Order of two Bloch levels at k = (0, 1, 1/2) in a base-centred orthorhombic lattice with space group Ccce

A particle in the infinite continuum has H = −∇² + V, with

V = −8 C₁ − 6 C₂
C₁ = cos x sin y sin z
C₂ = sin x cos 3y sin 2z

The coordinates are the phases bᵢ·r of the conventional cell's reciprocal basis, so ∇² = ∂x² + 0.75∂y² + 1.25∂z², with energies in units of ħ²b₁²/2m. Reciprocal vectors G = (h, j, l) have integer entries with h + j even, and |G|² = h² + 0.75j² + 1.25l².

At Bloch vector k = (0, 1, 1/2), sector A is odd under (x, y, z) → (−x, y, −z + π) and (−x + π, −y, z). Sector B is even under (−x + π, −y, z), and odd under (x + π, y, −z). Bound their lowest levels, E_A and E_B, and Δ = E_B − E_A.

Bounds are rounded outwards (lower ones down, upper ones up), and each term in a sum's upper bound is rounded up. Percentages and bounds on Δ come from the printed numbers.

Term by term V ≥ −(8×1 + 6×1) = −14, and subdividing the cell proves V ≥ v = −8.08.

Sector A has symmetrized waves of kinetic energy 1.0625, 1.3125, 3.5625, …, of which 13 are needed.

function | kinetic energy t | mean square
f₁ = sin y cos(z/2) − sin y sin(z/2) | 1.0625 | 1/2
f₂ = cos x cos(z/2) − cos x sin(z/2) | 1.3125 | 1/2
f₃ = cos x cos(3z/2) + cos x sin(3z/2) | 3.8125 | 1/2
f₄ = cos(x + 2y) cos(z/2) − cos(x − 2y) sin(z/2) | 4.3125 | 1/2
f₅ = cos(x + 2y) sin(z/2) − cos(x − 2y) cos(z/2) | 4.3125 | 1/2
f₆ = cos(x + 2y) cos(3z/2) + cos(x − 2y) sin(3z/2) | 6.8125 | 1/2
f₇ = cos(x + 2y) sin(3z/2) + cos(x − 2y) cos(3z/2) | 6.8125 | 1/2
f₈ = cos(x + 2y) cos(5z/2) − cos(x − 2y) sin(5z/2) | 11.8125 | 1/2
f₉ = cos(x + 2y) sin(5z/2) − cos(x − 2y) cos(5z/2) | 11.8125 | 1/2
f₁₀ = cos(x + 4y) cos(3z/2) + cos(x − 4y) sin(3z/2) | 15.8125 | 1/2
f₁₁ = cos(x + 4y) sin(3z/2) + cos(x − 4y) cos(3z/2) | 15.8125 | 1/2
f₁₂ = cos(x + 4y) cos(5z/2) − cos(x − 4y) sin(5z/2) | 20.8125 | 1/2
f₁₃ = cos(x + 4y) sin(5z/2) − cos(x − 4y) cos(5z/2) | 20.8125 | 1/2

C₁f₁ = −(1/4) f₂ + (1/4) f₃ + (1/8) f₄ − (1/8) f₅ − (1/8) f₆ − (1/8) f₇
C₂f₁ = −(1/8) f₆ + (1/8) f₇ + (1/8) f₈ + (1/8) f₉ + (1/8) f₁₀ − (1/8) f₁₁ − (1/8) f₁₂ − (1/8) f₁₃
Vf₁ = 2 f₂ − 2 f₃ − f₄ + f₅ + 1.75 f₆ + 0.25 f₇ − 0.75 f₈ − 0.75 f₉ − 0.75 f₁₀ + 0.75 f₁₁ + 0.75 f₁₂ + 0.75 f₁₃

So f₁ has energy θ = 1.0625, and squared couplings (after normalization) w₂ = 2² = 4, w₃ = 2² = 4, w₄ = 1² = 1, w₅ = 1² = 1, w₆ = 1.75² = 3.0625, w₇ = 0.25² = 0.0625, w₈ = 0.75² = 0.5625, w₉ = 0.75² = 0.5625, w₁₀ = 0.75² = 0.5625, w₁₁ = 0.75² = 0.5625, w₁₂ = 0.75² = 0.5625 and w₁₃ = 0.75² = 0.5625. W = V − v is nonnegative with mean 8.08 in f₁, so Cauchy–Schwarz gives W ≥ |Wf₁⟩⟨Wf₁|/⟨f₁, Wf₁⟩ (Aronszajn). This rank-one term lifts the lowest level of −∇² + v from −7.0175 to at least E, for any E between that and the next level, −6.7675, at which Σ w/(t + v − E) ≤ 8.08²/(E + 7.0175) − 8.08. At E = −6.79 the left side is 4/0.0225 + 4/2.5225 + 2/3.0225 + 3.125/5.5225 + 1.125/10.5225 + 1.125/14.5225 + 1.125/19.5225 ≤ 177.778 + 1.586 + 0.662 + 0.566 + 0.107 + 0.078 + 0.058 = 180.835 and the right is at least 278.893, so E_A ≥ −6.79. V averages 0 in f₂, so f₁ + u f₂ has energy (1.0625 + 4 u + 1.3125 u²)/(1 + u²), and u = −0.94 gives E_A ≤ −0.81.

Sector B starts at t = 1.0625, 1.3125, 3.5625, …, of which eleven are needed.

function | t | mean square
g₁ = cos y sin(z/2) | 1.0625 | 1/4
g₂ = sin(x + 2y) cos(z/2) | 4.3125 | 1/4
g₃ = sin(x − 2y) cos(z/2) | 4.3125 | 1/4
g₄ = sin(x + 2y) cos(3z/2) | 6.8125 | 1/4
g₅ = sin(x − 2y) cos(3z/2) | 6.8125 | 1/4
g₆ = sin(x + 2y) cos(5z/2) | 11.8125 | 1/4
g₇ = sin(x − 2y) cos(5z/2) | 11.8125 | 1/4
g₈ = sin(x + 4y) cos(3z/2) | 15.8125 | 1/4
g₉ = sin(x − 4y) cos(3z/2) | 15.8125 | 1/4
g₁₀ = sin(x + 4y) cos(5z/2) | 20.8125 | 1/4
g₁₁ = sin(x − 4y) cos(5z/2) | 20.8125 | 1/4

C₁g₁ = (1/8) g₂ − (1/8) g₃ − (1/8) g₄ + (1/8) g₅
C₂g₁ = (1/8) g₄ + (1/8) g₅ − (1/8) g₆ − (1/8) g₇ + (1/8) g₈ + (1/8) g₉ − (1/8) g₁₀ − (1/8) g₁₁
Vg₁ = −g₂ + g₃ + 0.25 g₄ − 1.75 g₅ + 0.75 g₆ + 0.75 g₇ − 0.75 g₈ − 0.75 g₉ + 0.75 g₁₀ + 0.75 g₁₁

Here θ = 1.0625, and w₂ = 1² = 1, w₃ = 1² = 1, w₄ = 0.25² = 0.0625, w₅ = 1.75² = 3.0625, w₆ = 0.75² = 0.5625, w₇ = 0.75² = 0.5625, w₈ = 0.75² = 0.5625, w₉ = 0.75² = 0.5625, w₁₀ = 0.75² = 0.5625 and w₁₁ = 0.75² = 0.5625. Now W has mean 8.08, and E = −6.77 lies between −7.0175 and −6.7675. The sum is 2/3.0025 + 3.125/5.5025 + 1.125/10.5025 + 1.125/14.5025 + 1.125/19.5025 ≤ 0.667 + 0.568 + 0.108 + 0.078 + 0.058 = 1.479, against 8.08²/0.2475 − 8.08 ≥ 255.703, so E_B ≥ −6.77. V averages 0 in g₅, so g₁ + u g₅ has energy (1.0625 − 3.5 u + 6.8125 u²)/(1 + u²), and u = 0.28 gives E_B ≤ 0.58.

So far −5.96 ≤ Δ ≤ 7.37, which leaves the order open. Now let P project on a sector's n functions of least kinetic energy, listed above or not. Ritz's upper bound ignores the rest. Schur's lower bound keeps the couplings to them, but lowers V to −8.08 among them. Aronszajn's lowers W = V + 8.08 ≥ 0 to WP(PWP)⁻¹PW, and also bounds the second level, which Temple's inequality needs.

sector | n | Ritz (upper) | Schur | Aronszajn | Temple | (upper − best lower)/splitting | time
A | 1 | 1.07 | −7.44 | −6.79 | no bound | 341% | 5 ms
A | 3 | −1.24 | −5.55 | −4.67 | no bound | 149% | 5 ms
A | 8 | −2.17 | −3.70 | −3.31 | −11.79 | 49% | 6 ms
A | 19 | −2.59 | −2.93 | −2.88 | −3.79 | 13% | 8 ms
A | 42 | −2.755 | −2.810 | −2.806 | −3.068 | 2.2% | 15 ms
A | 95 | −2.7928 | −2.7957 | −2.7955 | −2.8222 | 0.12% | 39 ms
A | 210 | −2.795082 | −2.795164 | −2.795162 | −2.796519 | 0.0035% | 0.1 s
B | 1 | 1.07 | −6.77 | −6.77 | no bound | 340% | 4 ms
B | 3 | 1.07 | −4.55 | −4.27 | no bound | 232% | 6 ms
B | 8 | 0.40 | −2.70 | −2.15 | no bound | 111% | 5 ms
B | 19 | −0.23 | −0.77 | −0.68 | no bound | 20% | 8 ms
B | 42 | −0.426 | −0.522 | −0.515 | −15.627 | 3.9% | 16 ms
B | 95 | −0.4854 | −0.4917 | −0.4914 | −1.5570 | 0.26% | 37 ms
B | 210 | −0.49036 | −0.49051 | −0.49051 | −0.53429 | 0.0065% | 0.2 s

Hence 2.304572 ≤ Δ ≤ 2.304802, and A is lower. Among all the levels at this k (uncertified), E_A is shared by bands 1 and 2 and E_B is shared by bands 3 and 4.

First-order perturbation theory gives Δ = 0, missing the splitting. Second order gives 1.0625 − 4/0.25 − 4/2.75 − 2/3.25 − 3.125/5.75 − 1.125/10.75 − 1.125/14.75 − 1.125/19.75 ≈ −17.789 for A, which is provably too low, by about 651% of |Δ|. For B it gives 1.0625 − 2/3.25 − 3.125/5.75 − 1.125/10.75 − 1.125/14.75 − 1.125/19.75 ≈ −0.334, which is provably too high, by about 6.8% of |Δ|.

Against E_A ≈ −2.795, at n = 8 the Ritz value, −2.171, is 0.624 too high and the Schur bound, −3.699, is 0.904 too low. The omitted part of the state has mean kinetic energy 9.0 and mean potential −2.8 (uncertified), where the bound assumes −8.08. Giving every omitted function the least of their kinetic energies, 6.8125, makes the Schur bound −4.319, which multiplies its error by 1.7. Using the floor −14 instead makes the Schur bound −7.786, which multiplies its error by 5.5.